Do 5gγ and 6gδ cross in ON¹⁴⁺?

An electron in ℝ³ has H = −½Δ − 8/r_A − 7/r_B in atomic units, with A and B fixed R apart. In ξ = (r_A+r_B)/R and η = (r_B−r_A)/R, the level 5gγ has axial angular momentum m = 4, no node in ξ and no node in η, and 6gδ has m = 2, one node in ξ and 2 nodes in η (the names are those of the united atom). Are their energies E(R) ever equal?

Bounds are rounded outwards (lower ones down, upper ones up). The column "apart by at least" and the percentage come from the printed bounds.

5gγ starts from charge 15's 5g as −9/2 + 0.4073R². At large R, 5gγ becomes A's n = 5 parabolic state with n₁ = 0, n₂ = 0, at −32/25. There it is about −32/25 − 7/R + 525/(16R³) − 140.2/R⁴.
6gδ starts from charge 15's 6g as −25/8 − 0.06734R². 4dδ, 5fδ and 6gδ never cross, so at large R they end at −2 (n = 4 on A), −49/32 (n = 4 on B) and −32/25 (n = 5 on A), 6gδ with parabolic numbers n₁ = 1, n₂ = 1. There it is about −32/25 − 7/R + 525/(16R³) − 190.7/R⁴.
These series put 5gγ lower at small R and 6gδ lower at large R.

With E = −2p²/R², 2r_Ar_B(H−E) is the sum of X = −∂(ξ²−1)∂ + m²/(ξ²−1) + p²(ξ²−1) − 15Rξ on ξ > 1 and Y = −∂(1−η²)∂ + m²/(1−η²) + p²(1−η²) − Rη on |η| < 1. 5gγ pairs X's lowest eigenvalue α with Y's lowest β, and 6gδ the second with the third. As α + β grows with p and vanishes at the level, a level is above a trial energy exactly when its α + β > 0 there. On Laguerre and Legendre series, X and Y are diagonal plus a sum of squares. Dropping the squares beyond a cut gives exact floors under α and β, and zeroing the coefficients beyond it gives ceilings.
At R = 4 and p = 4.77, 5gγ has α ≤ −40.4 and β ≤ 40.0, so α + β ≤ −0.4; 6gδ has α ≥ −33.5 and β ≥ 33.9, so α + β ≥ 0.4. So 5gγ < −2(4.77/4)² < 6gδ.
At R = 6 and p = 6.58, 5gγ has α ≥ −55.5 and β ≥ 56.0, so α + β ≥ 0.5; 6gδ has α ≤ −48.5 and β ≤ 48.0, so α + β ≤ −0.5. So 6gδ < −2(6.58/6)² < 5gγ.
Hence they cross between 4 and 6. At 6, cuts at N Laguerre and L Legendre terms give:
N | L | 6gδ | 5gγ | apart by at least | time
3 | 4 | [−3.06, −2.31] | [−3.16, −2.38] | overlap | 6 ms
3 | 6 | [−2.62, −2.40] | [−2.41, −2.39] | overlap | 6 ms
4 | 8 | [−2.4324, −2.4233] | [−2.3905, −2.3903] | 0.0328 | 6 ms

Bisecting [4, 6], with cuts that enclose each level to 1/30 of their difference before rounding:
R | 5gγ | 6gδ | lower | N, L (each the larger of the two levels')
5 | [−2.596, −2.594] | [−2.616, −2.615] | 6gδ | 5, 9
4.5 | [−2.7207, −2.7205] | [−2.7165, −2.7163] | 5gγ | 5, 9
4.8 | [−2.644, −2.642] | [−2.656, −2.655] | 6gδ | 5, 9
4.6 | [−2.6941, −2.6940] | [−2.6961, −2.6960] | 6gδ | 5, 9
4.55 | [−2.7073, −2.7072] | [−2.7063, −2.7062] | 5gγ | 5, 9
4.58 | [−2.69930, −2.69929] | [−2.70010, −2.70009] | 6gδ | 5, 10
4.56 | [−2.70458, −2.70457] | [−2.70418, −2.70416] | 5gγ | 5, 10
4.57 | [−2.70194, −2.70193] | [−2.70214, −2.70212] | 6gδ | 5, 10
A crossing lies in [4.56, 4.57], a range of 0.22%. The product RE falls as R grows, by the virial theorem, so the energy there is between 4.57×(−2.702)/4.56 ≥ −2.7080 and 4.56×(−2.7045)/4.57 ≤ −2.6985, using long cuts for 5gγ's floor at 4.57 and its ceiling at 4.56.

There, uncertified, 5gγ has kinetic energy 1.50, ⟨ξ⟩ = 1.63 and ⟨η⟩ = 0.20 in its eigenfunctions of X and Y, and 6gδ has 1.77, 1.57 and 0.07, so the slopes differ by 0.27/4.56 ≈ 0.059.

Since RE falls, on a stretch [x, y] the difference 5gγ − 6gδ is at least (y × 5gγ's floor at y − x × 6gδ's ceiling at x)/y:
on [11.982, 12], (11.982×1.8543 − 12×1.8511)/12 ≥ 0.000418;
on [11.964, 11.982], (11.964×1.8551 − 11.982×1.8519)/11.982 ≥ 0.000413;
on [11.946, 11.964], (11.946×1.856 − 11.964×1.8527)/11.964 ≥ 0.000507;
on [11.928, 11.946], (11.928×1.8568 − 11.946×1.8535)/11.946 ≥ 0.000502;
on [11.91, 11.928], (11.91×1.8577 − 11.928×1.8544)/11.928 ≥ 0.000496;
on [11.892, 11.91], (11.892×1.8585 − 11.91×1.8552)/11.91 ≥ 0.000491;
on [11.874, 11.892], (11.874×1.8594 − 11.892×1.8561)/11.892 ≥ 0.000485;
on [6, 6.07], (6×2.423 − 6.07×2.379)/6.07 ≥ 0.0160.
With 143 more such stretches, not shown, that excludes a crossing from 6 to 12.